Quantum Max Cut on a graph with 9 vertices and 14 edges, with weights

On 9 qubits, hᵢⱼ = (1 − SWAPᵢⱼ)/2 projects on a singlet. Bound the top eigenvalue λ of Σ w hᵢⱼ over the 14 edges:
w = 3 on 1–2, 1–4, 2–3, 3–4
w = 2 on 2–6, 2–8, 4–5, 4–9
w = 1 on 5–6, 5–7, 6–7, 7–8, 7–9, 8–9

Bounds are rounded outwards (lower ones down, upper ones up). Percentages come from the printed bounds, and the share of λ that the matching achieves is rounded down.

Any state's score bounds λ from below. A maximum cut, {1,3,5,6,8,9} | {2,4,7}, misses 5–6, 8–9, and scores 24/2 as a product state. Singlets on the matching 1–4, 2–3, 5–7, 8–9 leave 1/4 on the other edges, and score 8 + 18/4 = 12.5.

From above, a star of d edges has Σh ≤ (d+1)/2, so the positive parts of 2⟨h⟩ − 1 form a fractional matching. Its dual, yᵢ + yⱼ ≥ w with y = 3 on {2,4} and 1/2 on {5…9} (0 elsewhere), gives λ ≤ (26 + 8.5)/2 = 17.25.

Squares of Hermitian operators are nonnegative, and expand by h² = h and {hᵢⱼ, hᵢₖ} = (hᵢⱼ + hᵢₖ − hⱼₖ)/2. Images are under the 8 symmetries generated by (1 3), (2 4)(5 6)(8 9) and (2 4)(5 8)(6 9).
  (10 − 5(h₁₂ + h₂₃) − 3(h₂₆ + h₂₈))² = 100 − 47.5(h₁₂ + h₂₃) − 31.5(h₂₆ + h₂₈) − 12.5h₁₃ − 7.5(h₁₆ + h₁₈ + h₃₆ + h₃₈) − 4.5h₆₈, weight 6, 2 images
  (3 − 2(h₅₆ + h₅₇ + h₆₇))² = 9 − 6(h₅₆ + h₅₇ + h₆₇), weight 16, 2 images
The weighted sum is ≥ 0, with constant 2×6×100 + 2×16×9 = 1488. Dropping non-edges, each coefficient of −h should reach 95w:
  1–2, 1–4, 2–3, 3–4: 6×47.5 = 285
  2–6, 2–8, 4–5, 4–9: 6×31.5 = 189, short by 1 each
  5–6, 8–9: 16×6 = 96
  5–7, 6–7, 7–8, 7–9: 16×6 = 96
Since h ≤ 1, λ ≤ (1488 + 4)/95 < 15.7053.

Diagonalization certifies 14.91487 ≤ λ ≤ 14.91488. Measured from the lower end, the stars are 16% off and these squares 5.3%. At level k of a hierarchy, a semidefinite program finds the best sum of squares of degree-k polynomials in Paulis or swaps:
  Pauli level 1 (12 moments): λ ≤ 23.0001, 54% off
  swap level 1 (91 moments): λ ≤ 15.1281, 1.4% off
  Pauli level 2 (91 moments, 0.1 s): λ ≤ 15.0319, 0.78% off
  swap level 1 plus products of two edges (230 moments, 0.3 s): λ ≤ 14.91488, <0.001% off

Uncertified ⟨h⟩ at swap level 1 (in brackets, the top eigenstate), for one edge of each symmetry class: 0.67 (0.66) on 1–2, 0.52 (0.57) on 2–6, 0.37 (0.02) on 5–6, 0.54 (0.61) on 5–7.

Total spin 9/2 scores 0. For each lower total spin S, the top eigenvalue, and its bound from swap level 1 with ⟨hS²⟩ = S(S+1)⟨h⟩ imposed:
  S = 7/2, irrep [8,1], dimension 9 − 1 = 8: x/2 ≈ 7.397, where x³ − 23x² + 136x − 216 = 0; bound 7.398
  S = 5/2, irrep [7,2], dimension 36 − 9 = 27: 12.610; bound 12.675
  S = 3/2, irrep [6,3], dimension 84 − 36 = 48: 14.915; bound 14.998
  S = 1/2, irrep [5,4], dimension 126 − 84 = 42: 14.813; bound 15.004
Only S = 1/2 and 3/2 have bounds reaching λ.

By the printed squares alone, the matching achieves 12.5/15.7053 ≥ 79.5% of λ.